Raising a lower bound a few operators at a time: one Ge–Ge σ bond and one Ge–H σ bond of the singlet [GeH3][Ge][GeH3]

The singlet Ge₃H₆ (SMILES [GeH3][Ge][GeH3], with its heavy atoms numbered from the left). Bond lengths in Å: Ge2–Ge3 2.47; Ge3–H9 1.52. We keep 4 electrons in 4 atom-centred combinations of RHF/def2-SVP orbitals, and freeze the other 98. They are 1 = sp(Ge3→H9), 2 = s(H9), 3 = sp(Ge2→Ge3), 4 = sp(Ge3→Ge2).

Let a_p and b_p remove an up and a down electron from orbital p, and E_pq = a_p†a_q + b_p†b_q. Then H = Σ h_pq E_pq + ½ Σ (pq|rs) (E_pq E_rs − δ_qr E_ps) is defined by these rounded integrals, with h_pq = h_qp and (pq|rs) = (qp|rs) = (rs|pq). Any others are set to zero. That can drop small repulsion integrals, apart from their mean field, which we add to h. With that and the rounding, this H is only a model of the active space. Energies are in millihartree.
h11 = −1233, h22 = −1332, h33 = −1042, h44 = −1326, h12 = −305, h13 = −15, h14 = −137, h23 = −16, h24 = −13, h34 = −268
(11|11) = 444, (11|22) = 379, (11|33) = 221, (11|44) = 362, (22|22) = 776, (22|33) = 173, (22|44) = 262, (33|33) = 424, (33|44) = 299, (44|44) = 465
(12|12) = 13, (13|13) = 3, (14|14) = 40, (24|24) = 4, (34|34) = 15
(11|12) = 19, (11|13) = 7, (11|14) = 30, (11|24) = −2, (11|34) = 9, (22|12) = 19, (22|13) = 11, (22|14) = 25, (22|23) = −2, (22|24) = −21, (33|12) = −5, (33|13) = −12, (33|14) = 8, (33|23) = −2, (33|24) = 5, (33|34) = 26, (44|12) = −7, (44|13) = −5, (44|14) = 18, (44|24) = 8, (44|34) = 37
(12|13) = 2, (12|14) = 6, (12|24) = −2, (12|34) = −2, (13|24) = −2, (13|34) = −3, (14|24) = −5, (14|34) = 2, (24|34) = 2

E₀ is the lowest energy of this finite-basis H for 4 electrons with total spin 0. ⟨H⟩ is linear in the moments γ_pq = ⟨E_pq⟩ and Γ(pq|rs) = ⟨E_pq E_rs⟩ − δ_qr γ_ps, the spin-free one- and two-electron reduced density matrices (RDMs). As H is real, we can take the state to be real, with γ_pq = γ_qp and Γ(pq|rs) = Γ(rs|pq) = Γ(qp|sr). Minimizing ⟨H⟩ over all values of the moments that meet a chosen set of necessary conditions is a semidefinite program, and gives a lower bound (the variational 2-RDM method, or bootstrap).

Our operators are the excitations E_pq, the triplet excitations M_pq = √6 b_p†a_q, the singlet pairs S_pq = b_q a_p + b_p a_q, the triplet pairs T_pq = √6 a_q a_p, the hole pairs S† and T†, and c_p = √2 a_p and c†. The square roots only clear fractions. Averaging a state over all directions of its spin leaves γ and Γ unchanged, so we always do so, for trial states too. Then γ and Γ determine the averages of our operators' products. Normal ordering gives
⟨E_pq†E_rs⟩ = δ_pr γ_qs + Γ(qp|rs)
⟨M_pq†M_rs⟩ = 3δ_pr γ_qs − Γ(qp|rs) − 2Γ(qs|rp)
⟨S_pq†S_rs⟩ = Γ(pr|qs) + Γ(ps|qr)
⟨T_pq†T_rs⟩ = Γ(pr|qs) − Γ(ps|qr)
For holes, add 2δ_pq w_rs + 2δ_rs w_pq − δ_ps w_rq − δ_rq w_ps to each Γ(pq|rs), where w = δ − γ.

The N-representability conditions that we impose are:
- Sum rules, two for the number of electrons and one for the total spin: Σ γ_pp = 4, Σ_r Γ(pq|rr) = 3γ_pq and Σ_r Γ(pr|rq) = 0.
- Box bounds: 0 ≤ γ_pp ≤ 2, 0 ≤ Γ(pp|qq) ≤ 4, and any other γ is within ±1 and Γ within ±2.
- ⟨A†A⟩ ≥ 0 for each single operator A above.
- The square O†O has ⟨O†O⟩ ≥ 0 for every real combination O of the operators in a chosen basis, so that their moment matrix ⟨A†B⟩ is positive semidefinite. It has a block for each type of operator, and the constant 1 counts as type E. Complete blocks give the P (S, T), Q (S†, T†) and G (E, M) conditions.

This H is small enough to diagonalize, so we do that first. To make a trial state, we take the main kets of the exact lowest state, and optimize and round their amplitudes. This trial state, which we don't normalize, gives an upper bound. In its kets, pq creates the singlet pair a_p†b_q† + a_q†b_p†, and pp creates a_p†b_p†.
ψ = 200|12 34⟩ + 183|22 34⟩ + 182|12 44⟩ + 174|22 44⟩ + 158|12 33⟩ + 146|11 34⟩ + 142|22 33⟩ + 130|11 44⟩ + 119|11 33⟩ − 22|23 44⟩ + 15|24 33⟩ − 11|11 23⟩ − 11|13 44⟩ − 8|11 24⟩ − 7|11 22⟩ + 7|14 33⟩ + 5|13 22⟩ − 4|33 44⟩ + 3|14 23⟩
Its energy is U ≈ −4121.367, and its correlation energy, counted from the determinant of its most occupied natural orbitals, is 17.3. The orbitals hold 0.90, 1.09, 0.94 and 1.06 electrons, each rounded separately. By the gap we mean U minus the lower bound, and by a gain or loss a rise or fall of the lower bound. We also solve with complete blocks beforehand, and use that bound and E₀ to judge our progress and decide when to stop.

We start with the operators that act only within orbitals {1, 2}:
Block E: 1, E11, E12, E21, E22
Block M: M11, M12, M21, M22
Block S: S11, S12, S22
Block S†: S11†, S12†, S22†
Block T: T12
Block T†: T12†
Block c: c1, c2
Block c†: c1†, c2†
The bound is then −5238.

At each step we look for single operators or small groups that would rule out the current minimizer, and shortlist them, mainly by cheap estimates that use ψ. We try each candidate by solving again, and keep the one that raises the bound most per operator. Those that we show or work through are picked afterwards: the winner, and a sample that favours large gains and violations. Choices are made before rounding, and ties or very near ties are broken arbitrarily. Gains, losses and computed bounds follow from the rounded gaps, so a very small gain or loss shows as zero. Moments, matrix entries, weights and other diagnostics are each rounded from unrounded values, so they can disagree in the last digits, or show as zero when small. Numbers are computed in floating point unless they are called proved. Proved bounds are rounded outwards, and the windows between them come from the printed numbers, as do percentages. By the minimizer we mean the optimal moments, taken near their analytic centre if they aren't unique.

The dual solution is a certificate: it writes ⟨H⟩ as the bound plus nonnegative terms, such as weighted squares. A term's slack is its value in ψ, so the slacks add up to the gap and show where the bound, or ψ, falls short. In a tight certificate, an operator's square can therefore have a large weight only if the operator nearly annihilates ψ. A certificate's split into squares isn't unique, so squares that we quote in different places can come from different splits. In tables, O combines the new operators, and perhaps some already in the basis, so that its square has a negative average at the minimizer.

Step 1. The gap is 1117. We try 51 candidates, and show 7.
Slack in each block or other part of the certificate, leaving out any that rounds to zero: box bounds 1051, single operators 63, E 1, M 1, S 1.
The off-diagonal moments that lower the minimizer's energy most, relative to ψ, are γ14 = 1 (0.06 in ψ; coefficient −274 in ⟨H⟩, counting every term with this moment), Γ(34|44) = −2 (0.53 in ψ; coefficient 74 in ⟨H⟩), Γ(11|14) = −2 (0.03 in ψ; coefficient 60 in ⟨H⟩) and Γ(22|24) = 2 (0.02 in ψ; coefficient −42 in ⟨H⟩).
add | O | ⟨O†O⟩ | in ψ | gain
E13 | E13 + 0.7 E11 | −2.1 | 1.1 | 124
E24 | E24 − 0.8 E22 + 0.6 E21 | −4.3 | 0.58 | 144
M13 | M13 − 0.7 M12 − 0.7 M21 | −17 | 1.7 | 69
M14 | M11 − 0.9 M14 | −12 | 3.0 | 89
S13 | S11 + S13 | −6.3 | 1.1 | 6
S24 | S11 + S24 | −6.3 | 1.4 | 121
S24† | S22† − S24† | −6.3 | 1.1 | 68
We keep E24, which moves an electron from sp(Ge3→Ge2) to s(H9).

Step 2. The gap is 973. We try 51 candidates, and show 9.
Terms with most slack, taking at most one from each block: 126(1 − γ14) has 119; 40(2 + Γ(14|14)) has 80; 35(2 − Γ(13|33)) has 71.
(a) The minimizer has Γ(14|24) = 2 (0.00 in ψ; coefficient −10 in ⟨H⟩), Γ(24|24) = −2 (−0.01 in ψ; coefficient 4 in ⟨H⟩), Γ(11|22) = 0.59, Γ(12|21) = 0.59, Γ(12|22) = 0.52, Γ(22|22) = 0.46 and Γ(44|44) = 0. For O = S44 − 0.7 S12 + 0.7 S22,
⟨O†O⟩ = 2Γ(44|44) + 0.49[Γ(11|22) + Γ(12|21)] + 0.98Γ(22|22) − 2.8Γ(14|24) + 2.8Γ(24|24) − 1.96Γ(12|22) = 0.00 + 0.58 + 0.45 − 5.60 − 5.60 − 1.02 = −11.19, against 1.0 in ψ.
Adding S44 would constrain Γ(14|14), Γ(14|24) and Γ(24|24), whose box-bound terms have slack 80 + 20 + 8 = 108. It gains 104.
(b) The minimizer has Γ(12|41) = −2 (0.03 in ψ; coefficient 12 in ⟨H⟩), γ14 = 1 (0.06 in ψ; coefficient −274 in ⟨H⟩), γ11 = 0.95, γ44 = 1, Γ(12|24) = −0.18, Γ(14|41) = −0.52 and Γ(24|42) = −0.48. For O = E41 − 0.8 E24 + 0.7 E21,
⟨O†O⟩ = [γ11 + Γ(14|41)] + 0.64[γ44 + Γ(24|42)] + 0.49[γ11 + Γ(12|21)] − 1.6Γ(14|24) + 1.4Γ(12|41) − 1.12[γ14 + Γ(12|24)] = 0.43 + 0.33 + 0.75 − 3.20 − 2.80 − 0.92 = −5.41, against 1.4 in ψ.
Adding E41 would constrain γ14, Γ(11|14), Γ(12|14), Γ(14|24) and Γ(12|41), whose box-bound terms have slack 119 + 32 + 24 + 20 + 12 = 207. It gains 159.
Gains from other candidates: E31 and E43 → 270; E42 → 27; M13 → 67; M14 → 111; M41 → 72; S24 → 28; S14† → 70.
We keep E41, which moves an electron from sp(Ge3→H9) to sp(Ge3→Ge2).

Step 3. The gap is 814. We try 52 candidates, and show 8.
Off the diagonal, the energy is lowered most by γ14 = 0.98 (0.06 in ψ; coefficient −274 in ⟨H⟩), Γ(34|44) = −2 (0.53 in ψ; coefficient 74 in ⟨H⟩) and Γ(14|14) = −2 (−0.01 in ψ; coefficient 40 in ⟨H⟩).
The minimizer has Γ(13|24) = 2 (0.01 in ψ; coefficient −4 in ⟨H⟩). For A = T12† and B = T34†,
⟨A†A⟩ = 6 − 3γ11 − 3γ22 + Γ(11|22) − Γ(12|21) = 0
⟨A†B⟩ = Γ(13|24) − Γ(14|23) = 2, ⟨B†B⟩ = 6 − 3γ33 − 3γ44 + Γ(33|44) − Γ(34|43) = 0
So O = A − B has ⟨O†O⟩ = −4.0, against 0.01 in ψ.
Adding T34† would constrain Γ(13|24), whose box-bound term has slack 8. It gains 0.
Other candidates:
add | O | ⟨O†O⟩ | in ψ | gain
E13 | E13 − E24 | −3.9 | 2.0 | 132
E14 | E14 + 0.9 E41 − 0.7 E11 | −4.9 | 1.4 | 126
E31, E34 | E24 − E31 + 0.7 E34 | −8.4 | 1.8 | 314
E31, E34, E43 | E24 − E31 + 0.8 E34 + 0.8 E43 | −17 | 3.6 | 391
M13 | M13 − 0.7 M12 − 0.7 M21 | −17 | 1.7 | 70
M31 | M31 − 0.9 M12 | −10 | 2.6 | 43
S14 | S14 − 0.8 S11 | −2.4 | 0.79 | 67
We keep E31 and E34. The new certificate has E34 in the square of E22 + 0.76 E11 − 0.24 E34 − 0.05 E41 − 1.64 + …, with weight 152, and its cross terms with E34 supply all of the coefficient 4 of Γ(14|34) in ⟨H⟩.

Step 4. The gap is 500. We try 50 candidates.
Terms with most slack: 40(2 + Γ(14|14)) has 80; the square of E41 − 0.59 E22 + 0.26 E24 − 0.58 + … with weight 43 has 62; the square of M43 with weight 36 has 40.
Off the diagonal, the energy is lowered most by γ14 = 0.88 (0.06 in ψ; coefficient −274 in ⟨H⟩), Γ(34|44) = −1.04 (0.53 in ψ; coefficient 74 in ⟨H⟩) and Γ(14|14) = −2 (−0.01 in ψ; coefficient 40 in ⟨H⟩).
As a check, we then solve for each operator not yet in block E, with these gains: E13 → 50; E14 → 133; E23 → 11; E32 → 27; E33 → 131; E42 → 63; E43 → 77; E44 → 131.
And for each not yet in block M: M13 → 3; M14 → 18; M23 → 3; M24 → 14; M31 → 17; M32 → 13; M33 → 19; M34 → 11; M41 → 39; M42 → 37; M43 → 14; M44 → 19.
And for each not yet in block S: S13 → 4; S14 → 49; S23 → 1; S24 → 11; S33 → 6; S34 → 0; S44 → 90.
And for each not yet in block S†: S13† → 6; S14† → 10; S23† → 1; S24† → 29; S33† → 6; S34† → 0; S44† → 85.
And for each not yet in block T: T13 → 13; T14 → 9; T23 → 3; T24 → 11; T34 → 0.
And for each not yet in block T†: T13† → 11; T14† → 24; T23† → 1; T24† → 28; T34† → 0.
The best of these is also the best of our candidates. We keep E14, which moves an electron from sp(Ge3→Ge2) to sp(Ge3→H9). The new certificate has E14 in the square of E14 + 0.87 E41 − 0.76 E22 − 0.76 E11 + …, with weight 23, and its cross terms with E14 supply all of the coefficient 40 of Γ(14|14) in ⟨H⟩.

Step 5. The gap is 367. We try 52 candidates, and show 12.
(a) The minimizer has Γ(11|23) = 2 (−0.04 in ψ; coefficient 0 in ⟨H⟩), γ11 = 0.97, Γ(11|22) = 0.58, Γ(11|33) = 1.75, Γ(12|21) = 0.58, Γ(12|31) = 0.40 and Γ(13|31) = −0.77. For O = M31 + 0.9 M21,
⟨O†O⟩ = [3γ11 − 2Γ(11|33) − Γ(13|31)] + 0.81[3γ11 − 2Γ(11|22) − Γ(12|21)] − 1.8[2Γ(11|23) + Γ(12|31)] = 0.18 + 0.95 − 7.92 = −6.79, against 2.3 in ψ.
Adding M31 would constrain Γ(12|23) and Γ(11|23), whose box-bound terms have slack 16 + 9 = 25. It gains 43.
(b) The minimizer has Γ(13|43) = 2 (−0.01 in ψ; coefficient −6 in ⟨H⟩). For A = M31 and B = M43,
⟨A†A⟩ = 3γ11 − 2Γ(11|33) − Γ(13|31) = 0.19
⟨A†B⟩ = −3Γ(13|43) = −6, ⟨B†B⟩ = 3γ33 − 2Γ(33|44) − Γ(34|43) = 0
So O = A + B has ⟨O†O⟩ = −12, against 2.6 in ψ.
Adding M31 and M43 would constrain Γ(12|23), Γ(13|43), Γ(13|42) and Γ(11|23), whose box-bound terms have slack 16 + 12 + 10 + 9 = 47. They gain 72, and separately they gain 43 and 11.
(c) The minimizer has Γ(13|33) = 2 (−0.01 in ψ; coefficient −24 in ⟨H⟩) and Γ(33|34) = 2 (0.46 in ψ; coefficient 52 in ⟨H⟩). For A = E33, B = E31 and C = E34,
⟨A†A⟩ = γ33 + Γ(33|33) = 1
⟨A†B⟩ = γ13 + Γ(13|33) = 2.14, ⟨B†B⟩ = γ11 + Γ(13|31) = 0.20
⟨A†C⟩ = γ34 + Γ(33|34) = 3, ⟨B†C⟩ = γ14 + Γ(13|34) = 0.54, ⟨C†C⟩ = γ44 + Γ(34|43) = 1.98
So O = A − 0.7B − 0.6C has ⟨O†O⟩ = −4.3, against 0.45 in ψ.
Adding E33 would constrain Γ(33|34), Γ(13|33), Γ(24|33) and γ34, whose box-bound terms have slack 34 + 12 + 12 + 7 = 65. It gains 132.
Gains from other candidates: E13 → 75; E33, E42 and E44 → 191; E42 → 69; E44 → 132; M42 → 22; S13 → 9; S33† → 6; T23 → 28; c3† and c4† → 46.
We keep E33, which counts the electrons in sp(Ge2→Ge3). The new certificate has E33 in the square of E33 + 0.32 E22 − 0.07 E31 − 1.23 + …, with weight 95, and its cross terms with E33 supply −14 of the coefficient −24 of Γ(13|33) in ⟨H⟩.

Step 6. The gap is 234.8. We try 48 candidates, and show 10.
Off the diagonal, the energy is lowered most by γ14 = 0.37 (0.06 in ψ; coefficient −274 in ⟨H⟩), Γ(34|34) = −2 (0.42 in ψ; coefficient 15 in ⟨H⟩), γ23 = 1 (−0.06 in ψ; coefficient −32 in ⟨H⟩) and Γ(33|34) = 0.00 (0.46 in ψ; coefficient 52 in ⟨H⟩).
The minimizer has Γ(11|23) = 1.63 (−0.04 in ψ; coefficient 0 in ⟨H⟩), Γ(12|23) = −1.19 (−0.06 in ψ; coefficient 0 in ⟨H⟩), γ11 = 0.91, γ12 = 0.96, γ22 = 1.06, Γ(11|11) = 0.33, Γ(11|12) = 0.44, Γ(12|21) = 0.58 and Γ(23|32) = −0.32. For O = E32 − 0.9 E11 + 0.8 E12,
⟨O†O⟩ = [γ22 + Γ(23|32)] + 0.81[γ11 + Γ(11|11)] + 0.64[γ22 + Γ(12|21)] − 1.8Γ(11|23) + 1.6Γ(12|23) − 1.44[γ12 + Γ(11|12)] = 0.74 + 1.00 + 1.05 − 2.93 − 1.90 − 2.02 = −4.06, against 0.59 in ψ.
Adding E32 would constrain γ23, whose box-bound term has slack 34. It gains 31.0.
Other candidates:
add | O | ⟨O†O⟩ | in ψ | gain
E13, E42, E43 | E24 − E31 − 0.9 E13 + 0.8 E42 + 0.4 E43 | −13 | 3.6 | 218.8
E43 | E43 + 0.9 E24 − 0.9 E31 | −4.5 | 2.3 | 112.8
M13 | M22 − 0.9 M13 − 0.8 M21 | −3.9 | 1.3 | 5.6
M31, M43 | M43 + 0.9 M31 | −10 | 2.3 | 37.6
M32 | M12 − 0.9 M32 − 0.8 M11 | −3.3 | 1.4 | 10.1
M33 | M21 + 0.9 M12 − 0.6 M33 | −1.4 | 0.66 | 9.3
M43 | M43 + 0.9 M21 | −7.8 | 1.9 | 15.6
S44 | S44 + 0.9 S22 | −6.2 | 1.8 | 14.7
S44† | S44† + 0.9 S22† | −6.5 | 1.2 | 11.6
We keep E43, which moves an electron from sp(Ge2→Ge3) to sp(Ge3→Ge2). The new certificate has E43 in the square of E33 + 0.81 E43 + 0.14 E11 − 2.06 + …, with weight 101, and its cross terms with E43 supply −337 of the coefficient −536 of γ34 in ⟨H⟩.

Step 7. The gap is 122.0. We try 48 candidates, and show 10.
(a) The minimizer has Γ(24|24) = −2 (−0.01 in ψ; coefficient 4 in ⟨H⟩), γ22 = 1.08, γ44 = 1.08, Γ(22|22) = 0.50 and Γ(44|44) = 0.43. For O = S22† + S44†,
⟨O†O⟩ = [4 − 4γ22 + 2Γ(22|22)] + [4 − 4γ44 + 2Γ(44|44)] + 4Γ(24|24) = 0.68 + 0.54 − 8.00 = −6.78, against 1.3 in ψ.
Adding S44† would constrain Γ(24|24), whose box-bound term has slack 8. It gains 14.1.
(b) The minimizer has Γ(24|42) = −0.78. For O = E24 + E42,
⟨O†O⟩ = [γ44 + Γ(24|42)] + [γ22 + Γ(24|42)] + 2Γ(24|24) = 0.30 + 0.30 − 4.00 = −3.40, against 1.0 in ψ.
Adding E42 would constrain γ23, Γ(13|42) and Γ(24|24), whose box-bound terms have slack 34 + 10 + 8 = 52. It gains 76.3.
(c) The minimizer has Γ(13|42) = 2 (−0.48 in ψ; coefficient −4 in ⟨H⟩), γ11 = 0.92, γ33 = 0.92, Γ(11|22) = 0.59, Γ(12|21) = 0.57, Γ(12|43) = 0.91, Γ(33|44) = 0.68 and Γ(34|43) = 0.65. For O = M21 + M43,
⟨O†O⟩ = [3γ11 − 2Γ(11|22) − Γ(12|21)] + [3γ33 − 2Γ(33|44) − Γ(34|43)] − 2[Γ(12|43) + 2Γ(13|42)] = 1.01 + 0.75 − 9.82 = −8.06, against 2.1 in ψ.
Adding M43 would constrain Γ(13|42), whose box-bound term has slack 10. It gains 11.4.
Gains from other candidates: M13 → 4.7; M34 → 7.4; M44 → 10.1; S44 → 11.9; T14 → 3.2; T24† → 4.9; c3 and c4 → 33.4.
We keep E42, which moves an electron from s(H9) to sp(Ge3→Ge2). The operator E42 − 1.1 E41 takes an electron from the antibonding combination of s(H9) and sp(Ge3→H9), φ2 − 1.1φ1 (where φ_p is orbital p), which holds only 0.020 electrons. So its square averages to only 0.023 in ψ, against 0.52 for E42 alone. The new certificate has E42 in the square of E41 − 0.89 E42 + 0.23 E43 − 0.44 + …, with weight 79, and its cross terms with E42 supply −140 of the coefficient −610 of γ12 in ⟨H⟩.

If a square averages to −v at the minimizer, forcing it up to zero should raise the bound by about kv²/2, where k is its stiffness. A new operator often gains more than that, since it allows other squares too. One extra solve gives the stiffness of every square: 1/k = gᵀ(∇²Φ)⁻¹g, where g is the gradient of that average with respect to the independent moments, and Φ = −μ Σ log det is the interior-point solver's barrier, summed over the blocks and scalar inequalities, at the central path's point with μ = gap/200. These estimates can be a poor guide, so we leave them out at steps where box bounds account for much of the gap.

Step 8. The gap is 45.7. We try 43 candidates, and show 8.
Off the diagonal, the energy is lowered most by γ14 = 0.14 (0.06 in ψ; coefficient −274 in ⟨H⟩), γ23 = 0.50 (−0.06 in ψ; coefficient −32 in ⟨H⟩), Γ(13|22) = −0.39 (−0.01 in ψ; coefficient 22 in ⟨H⟩) and Γ(13|13) = −2 (−0.01 in ψ; coefficient 3 in ⟨H⟩).
add | lowest eigenvector of the enlarged matrix | eigenvalue −v | eigenvector's square in ψ | k | kv²/2 | gain
E13 | 0.7 E13 + 0.6 E31 − 0.3 E14 − 0.2 E24 + … | −2.0 | 0.39 | 48 | 96 | 29.7
M13 | 0.6 M13 − 0.5 M22 − 0.5 M12 + 0.3 M21 + … | −1.5 | 0.49 | 0.17 | 0.2 | 6.7
S33 | 0.7 S11 + 0.7 S33 − 0.1 S12 − 0.09 S22 | −3.5 | 0.46 | 0.70 | 4.3 | 5.1
S13† | 0.7 S22† + 0.5 S12† + 0.4 S13† − 0.2 S11† | −0.15 | 0.11 | 0.066 | <0.1 | 0.0
S33† | 0.7 S11† + 0.7 S33† + 0.1 S12† − 0.1 S22† | −3.3 | 0.67 | 0.46 | 2.5 | 4.7
T23, T24 | 0.7 T23 − 0.7 T24 + 0.07 T12 | −0.65 | 0.021 | 76 | 16 | 10.0
T23† | 0.9 T12† + 0.3 T23† | −0.13 | 0.079 | 61 | 0.5 | 0.7
c3, c4 | 0.6 c3 − 0.5 c2 + 0.5 c1 − 0.4 c4 | −0.33 | 0.043 | 140 | 7.6 | 8.1
We keep E13, which moves an electron from sp(Ge2→Ge3) to sp(Ge3→H9). The operator E13 − 0.9 E14 takes an electron from the antibonding combination of sp(Ge2→Ge3) and sp(Ge3→Ge2), φ3 − 0.9φ4, which holds only 0.017 electrons. So its square averages to only 0.021 in ψ, against 0.52 for E13 alone. The new certificate has E13 in the square of E14 − 0.91 E13 − 0.44 E43 + 0.91 + …, with weight 41.

Step 9. The gap is 15.95. We try 41 candidates, and show 12.
Slack by part: E 15.7, M 0.2, S† 0.1.
Terms with most slack: the square of E33 + 0.59 E22 + 0.41 E11 − 1.91 + … with weight 234 has 7.1.
(a) The minimizer has Γ(14|32) = 0 (−0.48 in ψ; coefficient 0 in ⟨H⟩) and Γ(34|34) = 0.18 (0.42 in ψ; coefficient 15 in ⟨H⟩). For A = M34, B = M33, C = M21 and D = M43,
⟨A†A⟩ = 3γ44 − 2Γ(33|44) − Γ(34|43) = 1.09
⟨A†B⟩ = 3γ34 − 3Γ(33|34) = 1.53, ⟨B†B⟩ = 3γ33 − 3Γ(33|33) = 2.09
⟨A†C⟩ = −Γ(12|34) − 2Γ(14|32) = −0.93, ⟨B†C⟩ = −Γ(12|33) − 2Γ(13|32) = −0.02, ⟨C†C⟩ = 3γ11 − 2Γ(11|22) − Γ(12|21) = 0.90
⟨A†D⟩ = −3Γ(34|34) = −0.53, ⟨B†D⟩ = −3Γ(33|34) = −1.33, ⟨C†D⟩ = −Γ(12|43) − 2Γ(13|42) = 0.10, ⟨D†D⟩ = 3γ33 − 2Γ(33|44) − Γ(34|43) = 0.74
So O = A − 0.8B + 0.7C − 0.5D has ⟨O†O⟩ = −1.3, against 0.92 in ψ.
Adding M33, M34 and M43 would give the enlarged matrix the lowest eigenvalue −0.79, whose eigenvector's square has stiffness 0.022, which suggests a gain of 0.01. They gain 6.78, and separately they gain 0.09, 0.13 and 0.12.
(b) The minimizer has Γ(24|24) = −0.090 (−0.01 in ψ; coefficient 4 in ⟨H⟩), Γ(22|22) = 0.482 (0.503 in ψ), Γ(11|22) = 0.604, Γ(12|21) = 0.604, Γ(12|22) = 0.539, Γ(14|24) = 0.018 and Γ(44|44) = 0.37. For O = S22 − 0.9 S12 + 0.3 S44,
⟨O†O⟩ = 2Γ(22|22) + 0.81[Γ(11|22) + Γ(12|21)] + 0.18Γ(44|44) − 3.6Γ(12|22) + 1.2Γ(24|24) − 1.08Γ(14|24) = 0.964 + 0.978 + 0.067 − 1.940 − 0.108 − 0.019 = −0.058, against 0.079 in ψ.
Adding S44 would give eigenvalue −0.039 and stiffness 850, so we expect 0.65. It gains 1.26.
Gains from other candidates: M13 → 0.25; M34 → 0.13; M34, M43 and M44 → 6.78; M43 → 0.12; S33 → 0.00; S33† → 0.00; S44† → 0.81; T13 → 0.00; T34† → 0.00; c3† and c4† → 0.40.
We keep M33, M34 and M43. The operator M33 + 1.1 M43 puts an electron into the bonding combination of sp(Ge2→Ge3) and sp(Ge3→Ge2), φ3 + 1.1φ4, which already holds 1.99 electrons. So its square averages to only 0.033 in ψ, against 1.7 for M33 alone. The new certificate has M33 in the square of M33 + 0.76 M43 + 0.56 M22 − 0.54 M34 + …, with weight 34, and its cross terms with M33 supply −109 of the coefficient −536 of γ34 in ⟨H⟩.

Step 10. The gap is 9.17. We try 35 candidates.
Slack by part: E 8.2, M 0.7, S 0.1, S† 0.2.
Terms with most slack: the square of E41 − 0.87 E14 − 0.78 E24 + 1.21 + … with weight 43 has 2.0; the square of M33 + 0.74 M43 + 0.57 M22 − 0.55 M34 + … with weight 34 has 0.6.
As a check, we then solve for each operator not yet in block E, with these gains: E23 → 3.09; E32 → 3.03; E44 → 0.00.
And for each not yet in block M: M13 → 0.34; M14 → 0.14; M23 → 0.00; M24 → 0.51; M31 → 1.44; M32 → 0.00; M41 → 0.72; M42 → 0.82; M44 → 0.00.
And for each not yet in block S: S13 → 0.00; S14 → 0.05; S23 → 0.57; S24 → 0.48; S33 → 0.00; S34 → 0.00; S44 → 0.92.
And for each not yet in block S†: S13† → 0.00; S14† → 0.10; S23† → 1.45; S24† → 1.18; S33† → 0.00; S34† → 0.00; S44† → 0.91.
And for each not yet in block T†: T13† → 0.00; T14† → 0.03; T23† → 0.04; T24† → 0.00; T34† → 0.00.
The same check in block T gives only gains that round to zero.
The best of these is also the best of our candidates. We keep E23, which moves an electron from sp(Ge2→Ge3) to s(H9). To see why E23 and E14 go together, note that E23|12 34⟩ = −E14|22 44⟩ and E23|14 23⟩ = 2 E14|22 44⟩. In ψ, |12 34⟩, |14 23⟩ and |22 44⟩ have amplitudes 200, 3 and 174, so they cancel in E23 + 1.1 E14. Its square averages to 0.070 in ψ, against 0.43 for E23 alone. The new certificate has E23 in the square of E23 + 0.58 E14 + 0.012 E22 − 0.35 + …, with weight 33, and its cross terms with E23 supply −22 of the coefficient −32 of γ23 in ⟨H⟩.

Step 11. The gap is 6.08. We try 34 candidates, and show 7.
(a) The minimizer has Γ(12|32) = 0.06 (−0.02 in ψ; coefficient 0 in ⟨H⟩) and Γ(22|23) = −0.07 (−0.03 in ψ; coefficient −4 in ⟨H⟩). For A = M21, B = M32, C = M41 and D = M22,
⟨A†A⟩ = 3γ11 − 2Γ(11|22) − Γ(12|21) = 0.91
⟨A†B⟩ = −3Γ(12|32) = −0.19, ⟨B†B⟩ = 3γ22 − 2Γ(22|33) − Γ(23|32) = 1.73
⟨A†C⟩ = −2Γ(11|24) − Γ(12|41) = 0.01, ⟨B†C⟩ = −2Γ(12|34) − Γ(14|32) = −1.46, ⟨C†C⟩ = 3γ11 − 2Γ(11|44) − Γ(14|41) = 1.27
⟨A†D⟩ = 3γ12 − 3Γ(12|22) = 1.28, ⟨B†D⟩ = −3Γ(22|23) = 0.21, ⟨C†D⟩ = −2Γ(12|24) − Γ(14|22) = −0.03, ⟨D†D⟩ = 3γ22 − 3Γ(22|22) = 1.81
So O = A + 0.8B + 0.8C − 0.7D has ⟨O†O⟩ = −0.43, against 0.089 in ψ.
Adding M32 and M41 would give eigenvalue −0.24 and stiffness 19, so we expect 0.55. They gain 0.55, and separately they gain 0.37 and 0.05.
(b) The minimizer has Γ(24|24) = −0.090 (−0.01 in ψ; coefficient 4 in ⟨H⟩), Γ(22|22) = 0.489 (0.503 in ψ), Γ(11|22) = 0.599, Γ(12|21) = 0.599, Γ(12|22) = 0.541, Γ(14|24) = 0.006 and Γ(44|44) = 0.47. For O = S22 − 0.9 S12 + 0.2 S44,
⟨O†O⟩ = 2Γ(22|22) + 0.81[Γ(11|22) + Γ(12|21)] + 0.08Γ(44|44) − 3.6Γ(12|22) + 0.8Γ(24|24) − 0.72Γ(14|24) = 0.978 + 0.970 + 0.038 − 1.948 − 0.072 − 0.004 = −0.038, against 0.034 in ψ.
Adding S44 would give eigenvalue −0.030 and stiffness 2400, so we expect 1.1. It gains 1.89.
Gains from other candidates: E32 → 1.23; S44† → 1.08; T14 → 0.19; T13†, T24† and T34† → 1.29; T34† → 0.08.
We keep S44, which takes a singlet pair from sp(Ge3→Ge2). The new certificate has S44 in the square of S12 − 0.72 S22 − 0.48 S11 − 0.08 S44, with weight 100, and its cross terms with S44 supply 14 of the coefficient 40 of Γ(14|14) in ⟨H⟩.

Step 12. The gap is 4.19. We try 35 candidates, and show 9.
Terms with most slack: the square of E14 + 0.56 E23 − 0.41 E33 + 0.4 E41 + … with weight 51 has 1.3; the square of S12 − 0.72 S22 − 0.48 S11 − 0.08 S44 with weight 100 has 0.43.
add | eigenvector | −v | in ψ | k | kv²/2 | gain
E32 | 0.6 E32 + 0.3 E22 − 0.3 E33 + 0.2 E42 + … | −0.12 | 0.005 | 0.35 | <0.01 | 1.10
M14 | 0.6 M21 + 0.6 M43 − 0.4 M22 + 0.1 M14 + … | −0.025 | 0.010 | 1200 | 0.38 | 0.66
M24 | 0.6 M43 + 0.6 M21 − 0.4 M22 − 0.1 M24 + … | −0.023 | 0.0090 | 1200 | 0.32 | 0.65
M32, M41 | 0.5 M32 + 0.5 M41 + 0.4 M21 + 0.4 M43 + … | −0.23 | 0.034 | 21 | 0.56 | 0.60
S13 | 0.7 S12 − 0.7 S22 + 0.2 S13 − 0.2 S11 + … | −0.020 | 0.020 | 710 | 0.14 | 0.73
S14 | 0.9 S11 − 0.4 S12 − 0.3 S22 − 0.2 S14 + … | −0.011 | 0.0054 | 13000 | 0.79 | 0.72
S23 | 0.8 S11 − 0.6 S22 − 0.2 S23 − 0.07 S12 + … | −0.014 | 0.0083 | 2000 | 0.20 | 0.33
T13, T14 | 0.8 T12 + 0.4 T14 − 0.4 T13 | −0.056 | 0.0063 | 430 | 0.67 | 0.79
T13, T24 | 0.8 T12 − 0.4 T13 + 0.4 T24 | −0.064 | 0.010 | 500 | 1.0 | 1.01
We keep E32, which moves an electron from s(H9) to sp(Ge2→Ge3). The operator E32 + 1.1 E42 puts an electron into the bonding combination of sp(Ge2→Ge3) and sp(Ge3→Ge2), φ3 + 1.1φ4, which already holds 1.99 electrons. So its square averages to only 0.020 in ψ, against 0.58 for E32 alone. The new certificate has E32 in the square of E11 + 0.94 E22 + 0.6 E32 + 0.35 E42 − 1.9 + …, with weight 50.

Step 13. The gap is 3.09. We try 35 candidates, and show 9.
Slack by part: E 2.19, M 0.42, S 0.43, S† 0.05.
Terms with most slack: the square of E14 + 0.82 E41 − 0.54 E13 + 0.48 E24 + … with weight 33 has 0.9; the square of S12 − 0.65 S22 − 0.56 S11 − 0.08 S44 with weight 88 has 0.43.
add | eigenvector | −v | in ψ | k | kv²/2 | gain
M31 | 0.5 M34 + 0.4 M21 + 0.4 M12 − 0.1 M31 + … | −0.018 | 0.0029 | 1000 | 0.16 | 0.18
M31, M32 | 0.6 M21 − 0.4 M31 + 0.4 M43 + 0.3 M32 + … | −0.037 | 0.012 | 300 | 0.21 | 0.43
S14 | 0.9 S11 − 0.4 S12 − 0.2 S22 − 0.1 S14 + … | −0.0070 | 0.0043 | 14000 | 0.34 | 0.37
S23 | 0.9 S11 − 0.4 S12 − 0.2 S22 − 0.08 S23 + … | −0.0019 | 0.0028 | 11000 | 0.02 | 0.03
S33, S34 | 0.5 S34 − 0.5 S33 + 0.4 S12 − 0.4 S11 + … | −0.031 | 0.0087 | 1300 | 0.62 | 0.79
S34 | 0.6 S44 − 0.5 S12 − 0.5 S34 + 0.4 S11 + … | −0.017 | 0.0093 | 1800 | 0.26 | 0.37
S33†, S34† | 0.5 S12† + 0.5 S33† + 0.4 S34† + 0.4 S22† + … | −0.029 | 0.0080 | 1900 | 0.80 | 0.87
S44† | 0.7 S12† + 0.7 S22† + 0.2 S11† + 0.1 S44† | −0.012 | 0.012 | 3200 | 0.23 | 0.39
T24 | T12 + 0.06 T24 | −0.0046 | 0.0031 | 13000 | 0.14 | 0.16
We keep S33† and S34†. The operator S34† + 0.9 S33† puts an electron into the bonding combination of sp(Ge3→Ge2) and sp(Ge2→Ge3), φ4 + 0.9φ3, which already holds 1.99 electrons. So its square averages to only 0.035 in ψ, against 1.1 for S34† alone. The new certificate has S34† in the square of S33† + 0.89 S34† + 0.24 S12† + 0.23 S22† + …, with weight 48, and its cross terms with S34† supply −170 of the coefficient −536 of γ34 in ⟨H⟩.

Step 14. The gap is 2.218. We try 34 candidates, and show 13.
Slack by part: E 1.51, M 0.38, S 0.14, S† 0.19.
Terms with most slack: the square of E13 − 0.9 E41 − 0.81 E32 + 0.63 E23 + … with weight 30 has 0.8; the square of M11 + 0.46 M22 − 0.42 M12 + 0.28 M33 + … with weight 100 has 0.23.
(a) The minimizer has Γ(12|21) = 0.5881 (0.5849 in ψ; coefficient 13 in ⟨H⟩) and Γ(12|23) = −0.081 (−0.061 in ψ; coefficient 0 in ⟨H⟩). For A = T12 and B = T23,
⟨A†A⟩ = Γ(11|22) − Γ(12|21) = 0.0033
⟨A†B⟩ = Γ(12|23) − Γ(13|22) = −0.086, ⟨B†B⟩ = Γ(22|33) − Γ(23|32) = 1.52
So O = A + 0.06B has ⟨O†O⟩ = −0.0015, against 0.0028 in ψ.
Adding T23 would give eigenvalue −0.0015 and stiffness 17000, so we expect 0.019. It gains 0.019.
(b) The minimizer has Γ(33|44) = 0.590 (0.580 in ψ) and Γ(34|43) = 0.580 (0.568 in ψ; coefficient 15 in ⟨H⟩). For A = M43, B = M34 and C = M42,
⟨A†A⟩ = 3γ33 − 2Γ(33|44) − Γ(34|43) = 1.0554
⟨A†B⟩ = −3Γ(34|34) = −1.2251, ⟨B†B⟩ = 3γ44 − 2Γ(33|44) − Γ(34|43) = 1.433
⟨A†C⟩ = 3γ23 − 2Γ(23|44) − Γ(24|43) = −0.141, ⟨B†C⟩ = −3Γ(24|34) = −0.012, ⟨C†C⟩ = 3γ22 − 2Γ(22|44) − Γ(24|42) = 1.51
So O = A + 0.85B + 0.1C has ⟨O†O⟩ = −0.0071, against 0.0073 in ψ.
Adding M42 would give eigenvalue −0.017 and stiffness 1200, so we expect 0.17. It gains 0.314.
(c) The minimizer has Γ(11|22) = 0.5915 (0.5883 in ψ) and Γ(11|23) = −0.060 (−0.038 in ψ; coefficient 0 in ⟨H⟩). For A = M21, B = M12 and C = M31,
⟨A†A⟩ = 3γ11 − 2Γ(11|22) − Γ(12|21) = 0.938
⟨A†B⟩ = −3Γ(12|12) = −1.1891, ⟨B†B⟩ = 3γ22 − 2Γ(11|22) − Γ(12|21) = 1.514
⟨A†C⟩ = −2Γ(11|23) − Γ(12|31) = 0.107, ⟨B†C⟩ = −3Γ(12|13) = 0.048, ⟨C†C⟩ = 3γ11 − 2Γ(11|33) − Γ(13|31) = 1.42
So O = A + 0.8B − 0.1C has ⟨O†O⟩ = −0.010, against 0.0074 in ψ.
Adding M31 would give eigenvalue −0.020 and stiffness 1100, so we expect 0.22. It gains 0.272.
Gains from other candidates: M23 → 0.195; M24 → 0.206; M24, M31 and M32 → 0.650; M41 → 0.312; S33 → 0.002; S14† and S44† → 0.564; S23† → 0.093; T34 → 0.116; T14† → 0.036; T34† → 0.116.
We keep M42, which moves an electron from s(H9) to sp(Ge3→Ge2) and flips its spin.

With 18 operators added, the bound is −4123.271 and the gap is 1.904. We stop here to keep the program small.

To judge what completing one block would gain, we can add up kv²/2 over the negative eigenvectors that it would have at the last minimizer:
block | lowest eigenvalue | Σ kv²/2 | gain
E | 0 | 0 | 0.000
M | −0.024 | 0.16 | 0.758
S | −0.022 | 0.40 | 0.864
S† | −0.020 | 1.0 | 0.635
T | −0.0087 | 0.21 | 0.408
T† | −0.0087 | 0.21 | 0.408
Completing every block, which gives all of P, Q and G, would leave a gap of 0.391. Adding the T1 and T2 conditions as well, ⟨O†O + OO†⟩ ≥ 0 for every cubic O, would leave 0.036.

A cheaper search takes the candidate with the highest score per operator at each step, without trying the others. Let −v be the lowest eigenvalue that the candidate's block would have at the minimizer, and s the average in ψ of that eigenvector's square. To offset the factors √6, we divide the violations in blocks M, T and T† by 3 before comparing them. From the same start, each score picks up to 13 operators, and stops sooner if it finds no candidate that fits. These are its picks, and the gap after each:
By the violation v: S14† → 1061; S24† → 962; S44† → 815; S23† → 775; S33† → 719; S13† → 581; S34† → 280.4; E24 → 168.2; E31 → 117.7; E43 → 94.4; E33 → 73.5; E34 → 58.1; S34 → 41.0.
By the relative violation v/(v + s): T34 → 1117; S14† → 1061; S23† → 1029; S13† → 949; S24† → 799; S44 → 699; S44† → 641; S34† → 471; S34 → 467; S33† → 262.4; S33 → 254.6; S14 → 229.1; S24 → 228.7.
By their product v²/(v + s): S14† → 1061; S24† → 962; S44† → 815; S23† → 775; S34† → 684; S33† → 545; S13† → 280.4; E24 → 168.2; E31 → 117.7; E43 → 94.4; E33 → 73.5; S34 and S44 → 57.1.
The search above left 6.08 after 13 operators.

The sum-of-squares certificate for the conditions that we chose, rounded to rational numbers and verified in exact arithmetic, proves E₀ ≥ −4123.272. These are some of its main squares:
weight | operator | slack
437 | E22 + 0.58 E11 + 0.35 E33 − 1.92 + … | 0.12
245 | E11 + 0.46 E21 − 0.36 E12 − 1.11 + … | 0.09
98 | M11 + 0.78 M22 + 0.4 M33 + 0.3 M43 + … | 0.22
58 | S22† + 0.85 S12† + 0.18 S33† + 0.14 S11† + … | 0.04
53 | S12 − 0.66 S22 − 0.54 S11 − 0.06 S44 | 0.14
30 | M33 + 0.98 M43 + 0.56 M22 + 0.44 M12 + … | 0.07
The sum E11 + E22 counts the electrons in sp(Ge3→H9) and s(H9) together, and that number fluctuates much less than its parts: its variance is 0.0052 in ψ, against 0.40 for E22 alone.

With the trial state, we have proved −4123.272 ≤ E₀ ≤ −4121.367, a window of 1.905, or 11% of ψ's correlation energy. Our earlier diagonalization gave E₀ ≈ −4121.403, so the lower bound is off by 1.869 and the upper by 0.036.